50 spins with all-to-all anisotropic exchange: bounds from sums of squares

50 spins ½ in a fully symmetric state have antiferromagnetic couplings along x and ferromagnetic ones along y, in a field (50, 0, 50). On the 51 states of S = 25, with [S_x, S_y] = iS_z,
H = 2 S_x² − S_y² − 50 S_x − 50 S_z.
Bound the lowest eigenvalue E.

Bounds are rounded outwards (lower ones down, upper ones up). Gaps and percentages come from the printed numbers, unless stated otherwise.

A coherent state along the unit vector n has ⟨S_x²⟩ = 612.5 n_x² + 12.5, so ⟨H⟩ = 1225 n_x² − 612.5 n_y² − 1250 n_x − 1250 n_z + 12.5. At n = (0.33, 0, √0.8911), E ≤ −1446.5. At the unrounded minimum the curvatures of ⟨H⟩/S are 3.990 and 140.2, so harmonic fluctuations would lower its −1446.58 by (√140.2 − √3.990)²/4, to −1470.80 (uncertified). With m the projection on the unrounded best n, the states m = 24 and 23 lie 72.1 and 144 above m = 25, and |⟨25|H|23⟩| ≈ 48.7. Mixing m ≥ 23 gives E ≤ −1461.52, m ≥ 21 gives E ≤ −1466.24, m ≥ 17 gives E ≤ −1468.67 and m ≥ 9 gives E ≤ −1469.01.

Berezin–Lieb. H is an integral over coherent-state projectors, which resolve the identity, of a function found by S_x → 26 n_x and S_x² → 26·26.5 n_x² − 13. So E is at least that function's minimum on the sphere. The function is 1378 n_x² − 689 n_y² − 1300 n_x − 1300 n_z − 13. Adding 689 (n² − 1) and completing squares, E ≥ −13 − 689 − 650²/2067 − 650²/689 ≥ −1519.7.

Real squares. Adding 1.04 times the Casimir S_x² + S_y² + S_z² = 650 gives H + 676 = 3.04 S_x² + 0.04 S_y² + 1.04 S_z² − 50 S_x − 50 S_z. Completing each square, E ≥ −676 − 25²/3.04 − 25²/1.04 ≥ −1482.6. Equality would need the sharp values S_x ≈ 8.22, S_y = 0 and S_z ≈ 24.0, against ΔS_x ΔS_y ≥ |⟨S_z⟩|/2 ≈ 12.

Complex squares are positive too, and bring in the commutators:
A = 3.09 S_x + 0.52 iS_y − 24.975, A†A = 9.5481 S_x² + 0.2704 S_y² − 154.3455 S_x − 1.6068 S_z + 623.750625,
B = 1.09 S_z − 0.05 iS_y − 24.74, B†B = 0.0025 S_y² + 1.1881 S_z² − 0.0545 S_x − 53.9332 S_z + 612.0676.
With 1.09 times the Casimir,
H + 708.5 = 3.09 S_x² + 0.09 S_y² + 1.09 S_z² − 50 S_x − 50 S_z = A†A/3.09 + B†B/1.09 + r S_y² − 24.975²/3.09 − 24.74²/1.09,
where r = 0.09 − 0.52²/3.09 − 0.05²/1.09 ≈ 0.00020 > 0. So E ≥ −708.5 − 24.975²/3.09 − 24.74²/1.09 ≥ −1471.90.

Diagonalization gives E ≤ −1469.0131, which is about 22.4 below the best coherent state's −1446.58. Gaps are shares of that 22.4. The ground state's unrounded moments give ⟨A†A/3.09⟩ ≈ 0.74, ⟨B†B/1.09⟩ ≈ 2.1 and ⟨r S_y²⟩ ≈ 0.010. The harmonic estimate is too low by 8.0%. The best sums of squares of polynomials of degree d in the spin give these bounds, beside the (uncertified) moments of their dual solutions. Each row has its own certificate, which isn't printed, so d = 1 can beat the rounded squares above.
d | operators | E ≥ | gap | ⟨S_x²⟩ | ⟨S_y²⟩ | ⟨S_z²⟩ | ⟨S_x⟩ | ⟨S_z⟩ | time
1 | 4 | −1471.8634 | 13% | 67.17 | 67.78 | 515.05 | 8.08 | 22.69 | 30 ms
2 | 9 | −1469.0181 | 0.022% | 68.55 | 50.94 | 530.51 | 8.12 | 22.99 | 70 ms
3 | 16 | −1469.0132 | 0.00045% | 68.55 | 50.86 | 530.58 | 8.12 | 22.99 | 0.2 s
exact | – | −1469.0132 | – | 68.55 | 50.86 | 530.58 | 8.12 | 22.99 | –

For other spins, with the linear terms multiplied by S/25, the energy, that scale and each method's gap are below. The row S = 25 uses the figures above, and the others unrounded ones.
S | E ≤ | scale | Berezin–Lieb | real squares | d = 1 | d = 2
6 | −85.9 | 4.35 | 342% | 94% | 35% | 0.016%
25/2 | −369.5 | 10.3 | 263% | 73% | 21% | 0.024%
25 | −1469.0 | 22.4 | 226% | 61% | 13% | 0.022%
50 | −5853.3 | 47.5 | 206% | 52% | 7.7% | 0.014%
100 | −23361.4 | 98.8 | 194% | 47% | 4.6% | ≤0.01%